The order of the low levels of BeLiH⁶⁺ (line, R = 1 bohr)

Two electrons move in the continuum around fixed nuclei: Be, H and Li lie on a line in that order, with spacing R, where R = 1. In atomic units Ĥ = h₁ + h₂ + 1/r₁₂, with h = −∇²/2 − 4/r_Be − 1/r_H − 3/r_Li. Energies omit the nuclear repulsion, 3/1 + 4/1 + 12/2 = 13. The point group is C∞v, of whose rotations about the z axis only multiples of 45° are used to sort the states. Levels are numbered 1¹Σ⁺, 2¹Σ⁺, … in each sector. How much of their order can be proved?

Bounds are rounded outwards (lower ones down, upper ones up). Gaps come from the printed numbers.

The states of h below −1.69 are counted by the eigenvalues above 1 of its Birman–Schwinger kernel. Expanding that in 1950 Sturmians, with a bound on the rest, shows that eigenvalue number 26 is at most 0.982, so there are only 25: 9×σ + 5×π + 2×δ + φ. Gaussian orbitals |i⟩ approximate those, and δ + 5×σ + 3×π more allow for correlation. Bounds on their residuals prove h ≥ Σ eᵢ|i⟩⟨i| − 1.69(1 − P), where P projects on all 38. These are the main ones used below, with their radius about the centre of charge, their mean inverse distance from each kind of centre (which shows where they sit) and their e:

orbital | √⟨r²⟩ | ⟨1/r_Be⟩ | ⟨1/r_H⟩ | ⟨1/r_Li⟩ | e
1σ | 0.947 | 3.97 | 1.04 | 0.51 | −10.538
2σ | 1.15 | 0.57 | 1.18 | 2.83 | −7.640
3σ | 0.960 | 1.14 | 1.72 | 1.20 | −5.344
1π | 1.28 | 0.99 | 0.93 | 0.63 | −4.373
4σ | 1.8 | 1.06 | 0.65 | 0.43 | −3.728
2π | 1.6 | 0.71 | 0.75 | 0.83 | −3.417
5σ | 2.0 | 0.53 | 0.69 | 0.80 | −3.143

Without repulsion a configuration has its bare energy, the sum of its e. A state with an electron outside P is only known to lie above −10.538 − 1.69 = −12.228, a ceiling on every bound from these orbitals. Bazley's projection restores part of the repulsion: by Cauchy–Schwarz, 1/r₁₂ is at least the operator that is (Q r₁₂ Q)⁻¹ on a set Q of configurations and 0 elsewhere, so that replacement lowers every level. Here Q holds all 1444 products, and the true Ĥ in the same space gives upper bounds (19 s). Each gap is relative to the level's distance below the one-electron ion at −10.533.

level | leading configuration (uncertified) | its bare energy | lower | upper | gap
1¹Σ⁺ | (1σ)² 97% | −10.538 − 10.538 = −21.076 | −18.970 | −18.749 | 2.7%
1³Σ⁺ | 1σ 2σ over 99% | −10.538 − 7.640 = −18.178 | −17.626 | −17.613 | 0.18%
2¹Σ⁺ | 1σ 2σ 98% | −10.538 − 7.640 = −18.178 | −17.604 | −17.583 | 0.30%
2³Σ⁺ | 1σ 3σ 98% | −10.538 − 5.344 = −15.882 | −15.003 | −14.979 | 0.54%
3¹Σ⁺ | 1σ 3σ 96% | −10.538 − 5.344 = −15.882 | −14.848 | −14.774 | 1.7%
1³Π | 1σ 1π 93% | −10.538 − 4.373 = −14.911 | −14.097 | −14.081 | 0.45%
1¹Π | 1σ 1π 88% | −10.538 − 4.373 = −14.911 | −14.048 | −14.022 | 0.75%
4¹Σ⁺ | (2σ)² 94% | −7.640 − 7.640 = −15.280 | −13.778 | −13.672 | 3.4%
3³Σ⁺ | 1σ 4σ 87% | −10.538 − 3.728 = −14.266 | −13.500 | −13.481 | 0.64%
5¹Σ⁺ | 1σ 4σ 69% | −10.538 − 3.728 = −14.266 | −13.440 | −13.403 | 1.3%
2³Π | 1σ 2π 91% | −10.538 − 3.417 = −13.955 | −13.299 | −13.275 | 0.88%
2¹Π | 1σ 2π 85% | −10.538 − 3.417 = −13.955 | −13.249 | −13.205 | 1.6%
4³Σ⁺ | 1σ 5σ 84% | −10.538 − 3.143 = −13.681 | −13.189 | −13.172 | 0.64%

The same calculation puts every other level at −13.154 or above, so exactly 5·1 + 2·2 + 4·3 + 2·6 = 33 states lie lower, counting each level's spin and spatial degeneracy. The proved order is 1¹Σ⁺ < 1³Σ⁺ < 2¹Σ⁺ < 2³Σ⁺ < 3¹Σ⁺ < 1³Π < 1¹Π < 4¹Σ⁺ < 3³Σ⁺ < 5¹Σ⁺ < 2³Π < 2¹Π < 4³Σ⁺. Repulsion puts 1¹Π below 4¹Σ⁺, although 1σ 1π starts 0.369 above (2σ)².

Separate Temple–Lehmann bounds with correlated Gaussians narrow 1¹Σ⁺ to [−18.7626111, −18.7625422], 1³Σ⁺ to [−17.6142090, −17.6141656], 2¹Σ⁺ to [−17.58507, −17.58486] and 1³Π to [−14.08435, −14.08314].

Where one configuration makes up at least half of both a triplet and a singlet of the same symmetry, the best of these enclosures test Hund's rule. The means are those of the pure configuration in each spin:

configuration | levels | ⟨r₁₂⟩ | ⟨1/r₁₂⟩ | singlet − triplet | lower level
1σ 2σ | 1³Σ⁺, 2¹Σ⁺ | 1.91, 1.90 | 0.562, 0.587 | [0.0290956, 0.0293490] | triplet
1σ 3σ | 2³Σ⁺, 3¹Σ⁺ | 1.32, 1.24 | 0.919, 1.15 | [0.131, 0.229] | triplet
1σ 1π | 1³Π, 1¹Π | 1.34, 1.27 | 0.899, 1.03 | [0.03514, 0.06235] | triplet
1σ 4σ | 3³Σ⁺, 5¹Σ⁺ | 1.41, 1.38 | 0.845, 1.01 | [0.041, 0.097] | triplet
1σ 2π | 2³Π, 2¹Π | 1.87, 1.85 | 0.667, 0.732 | [0.026, 0.094] | triplet